12 repelling beads joined by 13 springs

Classical beads a to l move in a plane. Each of the springs ab, bc, bd, cd, cl, de, df, fg, fi, fk, gh, gi, ij has the energy r²/2, and each of the 66 pairs of beads adds −ln r, r being their distance. Springs can cross. Enclose the lowest energy E₀.

Bounds are rounded outwards (lower ones down, upper ones up), the best c down, and energies in other dimensions up. Unless stated otherwise, gaps come from the printed bounds, and shares of the gap are rounded so that they add up.

For any w > 0, −ln r ≥ m(w) − wr²/2 with m = (1 + ln w)/2, and equality at w = 1/r². Giving each pair a weight w leaves Σ m(w) plus a quadratic form in the positions, with the matrix Ω = L − L(w), where L is the springs' graph Laplacian and L(w) that of the weights. So Ω ⪰ 0 proves E₀ ≥ Σ m(w).

Equal weights. The degrees are 1, 3, 3, 4, 1, 4, 3, 1, 3, 1, 1, 1, and det(λ − L) = λ(λ − 2)(λ² − 5λ + 3)³(λ⁴ − 9λ³ + 21λ² − 14λ + 2). Its lowest nonzero root, 0.195476, must cover the eigenvalue 12w of L(w), so w = 0.01628 (rounded down) and E₀ ≥ −102.89.

Paths. There are 13, 18, 19, 12, 4 pairs at graph distances D = 1, 2, 3, 4, 5. Try w = c/D². By Cauchy–Schwarz a pair's r² is at most D times the sum of r² along a shortest path, so it loads each spring there by c/D, shared equally among such paths. The loads, divided by c, are
df: 1 + 6/2 + 13/3 + 12/4 + 4/5 = 12.1333
bd cd fg fi: 1 + 3/2 + 5/3 + 5/4 + 2/5 = 5.8167
de fk: 1 + 3/2 + 5/3 + 2/4 = 4.6667
ab cl gh ij: 1 + 2/2 + 3/3 + 3/4 + 2/5 = 4.15
bc gi: 1 + 2/2 + 1/3 = 2.3333
Loads up to 1 keep Ω ⪰ 0, so c ≈ 0.08242. The unrounded c gives m ≈ −0.7480, −1.4411, −1.8466, −2.1343, −2.3574 and E₀ ≥ −105.80. Testing Ω directly allows c = 0.1479, for −86.50.

Free weights. E is convex in the Gram matrix of the beads, so its minimum in 11 dimensions is easy to find, and its unrounded distances give the best w, here rounded down.
pairs | D | r | w | m | r in 2D
ab cl gh ij | 1 | 1.932 | 0.267 | −0.1603 | 1.92–1.95
bc gi | 1 | 1.403 | 0.508 | 0.1614 | 1.37
bd cd fg fi | 1 | 2.415 | 0.171 | −0.3830 | 2.41–2.46
de fk | 1 | 1.559 | 0.411 | 0.0554 | 1.50
df | 1 | 4.351 | 0.0528 | −0.9706 | 4.37
ac bl gj hi | 2 | 2.993 | 0.111 | −0.5991 | 2.90–3.00
ad dl fh fj | 2 | 4.282 | 0.0545 | −0.9548 | 4.27–4.35
be ce gk ik | 2 | 3.058 | 0.106 | −0.6222 | 2.76–3.38
bf cf dg di | 2 | 6.643 | 0.0226 | −1.3949 | 6.56–6.82
dk ef | 2 | 4.795 | 0.0434 | −1.0686 | 4.69
ae el hk jk | 3 | 4.736 | 0.0445 | −1.0561 | 4.24–5.29
af dh dj fl | 3 | 8.348 | 0.0143 | −1.6237 | 8.14–8.67
al hj | 3 | 3.723 | 0.0721 | −0.8149 | 3.63
bg bi cg ci | 3 | 8.940 | 0.0125 | −1.6910 | 8.87–9.28
bk ck eg ei | 3 | 6.883 | 0.0211 | −1.4292 | 6.53–7.08
ek | 3 | 5.588 | 0.032 | −1.2210 | 5.42
ag ai bh bj ch cj gl il | 4 | 10.609 | 0.00888 | −1.8620 | 10.47–11.13
ak eh ej kl | 4 | 8.516 | 0.0137 | −1.6452 | 7.86–9.02
ah aj hl jl | 5 | 12.245 | 0.00666 | −2.0058 | 12.10–13.01
Ω has the diagonal 0.392, 1.751, 1.751, 2.968, 0.143, 2.968, 1.751, 0.392, 1.751, 0.392, 0.143, 0.392, and exact elimination finds only the positive pivots 0.392, 0.379, 1.51, 0.285, 0.006, 0.488, 1.20, 0.01, 0.03, 0.001, 0.0007. So E₀ ≥ −74.69. Weights of 14 digits (0.02 s) give −74.61, and with the best of 150 descents in 2D,
−74.61 ≤ E₀ ≤ −74.45.

Relative to the spring energy, which the virial theorem fixes at 33, the gap is 86% with equal weights, 95% with paths, 37% with the best c and 0.48% with free weights. The relaxed optimum spans 5 dimensions (numerically), with Σx² = 240, 7.92, 7.92, 6.59, 0.654 along its principal axes. The trial has Σx² = 245, 21.1. Of the gap, from unrounded values, 1.2% is the quadratic form Ω, and the tangents lose 98.8%, led by the rows of ae (33.5%), be (27.7%) and ak (13.2%). The best energies found in 1D (−67.86) and in 3D (−74.59) obey the same bound.